Zero-point energy of ⁹Be¹⁹⁷Au from local energies

The ²Σ⁺ state of ⁹Be¹⁹⁷Au, not rotating and with electron spin ignored, is modelled in cm⁻¹ on the whole line by

H = −3.834 d²/dx² + V, V = 21760y² + 100y³ + 400y⁴, y = 1 − e⁻ˣ < 1.

Here x = 1.4(r − 2.082) for a bond length r in Å, and the reduced mass 8.6179 u gives the kinetic coefficient K = 3.834. V was fitted to CCSD(T)/def2-TZVPP energies from 1.80 to 2.57 Å (rms error 6 cm⁻¹ about its unrounded minimum) and made to keep a single well outside that range; the rounded numbers define H.

Enclose the lowest eigenvalue E₀, and test the spectroscopic formulas for ⁹Be¹⁹⁷Au against it. All claims are about this model, not about experiment.

Bounds, including any figure marked "at least", are rounded outwards (lower ones down, upper ones up). Slacks and percentages come from the printed numbers.

Expanding, V = 21760(x² − 0.9954x³ + 0.5948x⁴ + …). Perturbation theory then gives levels Y₀₀ + ωₑ(v + ½) − ωₑxₑ(v + ½)², with ωₑ = 2√(3.834·21760) = 577.677557, ωₑxₑ = 3.702006 and Dunham's constant Y₀₀ = 0.024209.

A Morse curve D(y − η)² has levels (2v + 1)√(KD)(1 − η) − K(v + ½)². With D = 21759 and η = −2×10⁻⁵, V minus that curve is about −8.704×10⁻⁶ − 0.8704y + y² + 100y³ + 400y⁴, which is at least −0.027 (lowest at y = 0.046). So

E₀ ≥ √(3.834·21759)·1.00002 − 3.834/4 − 0.027 ≥ 287.852.

For A = d/dx + W(y), H = K A†A + U with U = V − KW² + K(1 − y)dW/dy, so E₀ ≥ min U. A linear W repeats the Morse comparison. A term wy² in W would cancel the 100y³ at w ≈ 0.173, and keeps U bounded below for |w| < √(400/3.834) = 10.2. Take

W = −0.4977 + 75.344y + 0.173y²,
U ≈ 287.9192 − 0.002233y − 5.204y² + 0.05136y³ + 399.9y⁴.

U has minima 287.9024 at y = −0.081 and 287.9021 at y = 0.081, so E₀ ≥ 287.902. That removes 59% of the Morse bound's slack. It is still 0.035 under the best upper bound below, 287.9372359. In an uncertified grid solution the discarded K⟨A†A⟩ accounts for 1.2×10⁻⁵ cm⁻¹, and the rest is the mean of U above the bound.

From above, take φ = exp(−74.9x − 75.4e⁻ˣ). Integrating by parts, 150.8⟨yⁿ⁺¹⟩ = (1 − n)⟨yⁿ⟩ + n⟨yⁿ⁻¹⟩, so ⟨y⟩ = 0.006631, ⟨y²⟩ = 0.006631299735, ⟨y³⟩ = 4.3974×10⁻⁵ and ⟨y⁴⟩ = 0.000131339. The kinetic energy is 3.834·74.9/2, and

E₀ ≤ ⟨H⟩ ≈ 143.5833000 + 144.2970822 + 0.0043974 + 0.0525357, at most 287.937316.

The local energy Hφ/φ ≈ 288.125 − 36.9y² + 100y³ + 400y⁴ has variance σ² = 0.086178. Also V ≥ 21770y² − 1, which puts E₁ above 857. Temple's inequality, E₀ ≥ ⟨H⟩ − σ²/(E₁ − ⟨H⟩), then lowers ⟨H⟩ by 0.086178/(857 − 287.937316) ≈ 0.0001514, to E₀ ≥ 287.937163.

Now multiply φ by a polynomial F(y). Any positive ψ gives Barta's bound E₀ ≥ min Hψ/ψ, which is the factorization with W = −ψ′/ψ; a linear program chooses F for it. Temple's bound uses the F of lowest energy (Ritz's). Each slack is the distance below 287.9372359, relative to the anharmonic shift |E₀ − ωₑ/2| = 0.902.

degree ≤ | Barta | slack | Temple | slack | Ritz (upper) | time
0 | 285.25 | 298% | 287.937163 | 0.0081% | 287.937316 | 200 ms
2 | 287.883 | 6.0% | 287.937219 | 0.0019% | 287.9372435 | 400 ms
4 | 287.896 | 4.6% | 287.9372353 | 6.7×10⁻⁵% | 287.9372360 | 500 ms
6 | 287.93641 | 0.092% | 287.9372358 | 1.1×10⁻⁵% | 287.9372359 | 800 ms
8 | 287.937219 | 0.0019% | 287.9372358 | 1.1×10⁻⁵% | 287.9372359 | 900 ms

Barta's certificate for degree ≤ 6 is F = 1 − 0.0021737y + 0.024604y² − 0.0384y³ − 0.2026y⁴ − 0.154y⁵. Its local energy dips to 287.936486 at y = −0.158, 287.936420 at y = −0.010 and 287.936417 at y = 0.128, while φ has an rms width of 0.081 in y. Sturm's theorem shows that neither F nor (H − 287.93641)(Fφ)/φ has a root with y ≤ 1.

Barta's bound passes Temple's for φ alone at degree 8. For ⁹Be¹⁹⁷Au the best enclosure is 287.9372358 ≤ E₀ ≤ 287.9372359 cm⁻¹. Hence ωₑ/2 = 288.839 is too high by at least 0.90, ωₑ/2 − ωₑxₑ/4 = 287.9133 is too low by at least 0.023 and ωₑ/2 − ωₑxₑ/4 + Y₀₀ = 287.937486 is too high by at least 0.00025.

Gaps and ratios use the printed bounds unless stated. Intermediate decimals and uncertified values are each rounded from full precision. The final lower bound is the table's at degree 6, and the worked certificates are lower rungs.